Moment bounds for two spin-1 ions joined by a ligand at 90°

The cluster has six orbitals and eight electrons, with model parameters in eV:
- ions A and B: orbitals d₁ and d₂ at ε = −7; U = 6, J = 1
- ligand L: orbitals x and y at ε = −6; U = 4, J = 1.2
Each atom has Σ εᵢnᵢ + U Σ nᵢ↑nᵢ↓, plus Kanamori's (U − 5J/2)nᵢnⱼ − 2J Sᵢ·Sⱼ + J(c†ᵢ↑c†ᵢ↓cⱼ↓cⱼ↑ + h.c.) for each pair of its orbitals. The hopping −t Σσ (c†ᵢσ cⱼσ + h.c.) has t = 1.06 for A(d₁)–L(x), A(d₁)–L(y) and B(d₁)–L(y); t = −1.06 for B(d₁)–L(x); t = 0.1 for A(d₁)–B(d₁).

E(S) is this finite model's lowest energy with total spin S, measured from −34 eV, the rounded minimum without hopping. Do high-degree operators on single atoms or bilinears between atoms give the better lower bound?

Bounds are rounded outwards (lower ones down, upper ones up). Gaps and percentages come from the printed numbers, and those marked ≤ are rounded up.

Writing n(s) for n electrons with spin s, the interacting atoms have these lowest energies at and near their fillings:
- A and B: 1(1/2) at −7; 2(0) at −9; 2(1) at −11; 3(1/2) at −8
- L: 2(0) at −9.2; 2(1) at −11.6; 3(1/2) at −12; 4(0) at −12

Without hopping, a lowest state has 2(1) on A, 4(0) on L and 2(1) on B, at −11 − 12 − 11. With it, numerical eigenvectors give E(0) ≤ −1.21191, E(1) ≤ −1.21936 and E(2) ≤ −1.23381. For certified lower bounds we minimize ⟨H⟩ over symmetric moments that make ⟨X†Y⟩ positive semidefinite for X and Y in one list for the whole cluster, in a state annihilated by Σnᵢ − 8, by the total Sᶻ − S and S⁺, and by operators that lead to an impossible sector. The list always has 1, c, c† and the bilinears within each atom.

One route adds the bilinears between atoms, which gives the D, Q and G conditions. The other makes each interacting atom's density matrix positive, and adds the spin-½ parts of its cubic operators c†cc and quintic ones c†c†ccc, with adjoints, in which just one orbital, a hopping one, appears an odd number of times. For example, with A's orbitals numbered in order, the commutator of c₁↑ with that atom's energy is −7c₁↑ + 6n₁↓c₁↑ + 3n₂↑c₁↑ + 4n₂↓c₁↑ − S⁻₂c₁↓ + c†₁↓c₂↓c₂↑. Spin dressing adds Sᶻc↑ + S⁻c↓, with an ion's spin and another atom's hopping electron.

constraints | moments for each S | seconds | E(0) ≥ | E(1) ≥ | E(2) ≥ | gap/|E(1)|
atomic density matrices | 87, 173, 173 | 0.4 | −1.622 | −1.593 | −1.2420 | 31%
those + cubic | 207, 413, 413 | 1.5 | −1.379 | −1.338 | −1.23382 | 9.7%
those + cubic + quintic | 487, 973, 973 | 8.3 | −1.352 | −1.327 | −1.23382 | 8.8%
DQG | 153, 354, 354 | 0.8 | −1.2192 | −1.21941 | −1.23382 | ≤0.01%
DQG + atomic density matrices | 163, 371, 371 | 1.6 | −1.2192 | −1.21941 | −1.23382 | ≤0.01%
both routes | 523, 1091, 1091 | 16 | −1.2190 | −1.21940 | −1.23382 | ≤0.01%
both + spin dressing | 636, 1343, 1343 | 28 | −1.2130 | −1.21940 | −1.23382 | ≤0.01%

For the triplet, which hopping takes down to −1.22 eV, DQG ends within 0.05 meV, while the atomic route leaves 107.64 meV. The trial states put the triplet 14.45 meV above the quintet, and the table proves at least 14.41 meV. These are some uncertified optimal moments for S = 1, each rounded on its own, where a hop is Σσ (c†c + h.c.).

mean of | first row | with cubic | DQG | last row | trial state, symmetrized
electrons in A(d₁) | 1.000 | 1.094 | 1.137 | 1.137 | 1.137
electrons in A(d₂) | 1.242 | 1.082 | 1.000 | 1.000 | 1.000
electrons in L(x) | 1.649 | 1.817 | 1.859 | 1.859 | 1.859
electrons in L(y) | 1.866 | 1.832 | 1.867 | 1.867 | 1.867
electrons in B(d₁) | 1.000 | 1.094 | 1.137 | 1.137 | 1.137
electrons in B(d₂) | 1.242 | 1.082 | 1.000 | 1.000 | 1.000
spin squared on A | 1.696 | 1.779 | 1.828 | 1.828 | 1.828
spin squared on B | 1.696 | 1.779 | 1.828 | 1.828 | 1.828
hop A(d₁)–L(x) | 1.020 | 0.596 | 0.501 | 0.501 | 0.501
hop A(d₁)–L(y) | 0.372 | 0.530 | 0.469 | 0.470 | 0.470
hop A(d₁)–B(d₁) | 0.970 | 0.135 | 0.062 | 0.062 | 0.062
hop L(x)–B(d₁) | −1.020 | −0.596 | −0.501 | −0.501 | −0.501
spin product of A and B | −0.679 | −0.753 | −0.874 | −0.874 | −0.874

Scaling every hopping changes the comparison as follows, leaving out S = 2 (within 1 meV throughout).

S | factor | E(S) ≤ | with cubic | gap | DQG | gap
0 | 0.25 | −0.092146 | −0.0936 | 1.6% | −0.092170 | ≤0.03%
0 | 0.5 | −0.35051 | −0.3684 | 5.1% | −0.35135 | 0.24%
0 | 2 | −3.6322 | −4.465 | 23% | −3.733 | 2.8%
0 | 4 | −14.4414 | −14.5312 | 0.62% | −14.4640 | 0.16%
1 | 0.25 | −0.092144 | −0.0934 | 1.4% | −0.092145 | ≤0.01%
1 | 0.5 | −0.35125 | −0.3644 | 3.7% | −0.35126 | ≤0.01%
1 | 2 | −3.6971 | −4.300 | 16% | −3.7208 | 0.64%
1 | 4 | −11.9296 | −12.272 | 2.9% | −11.9370 | 0.062%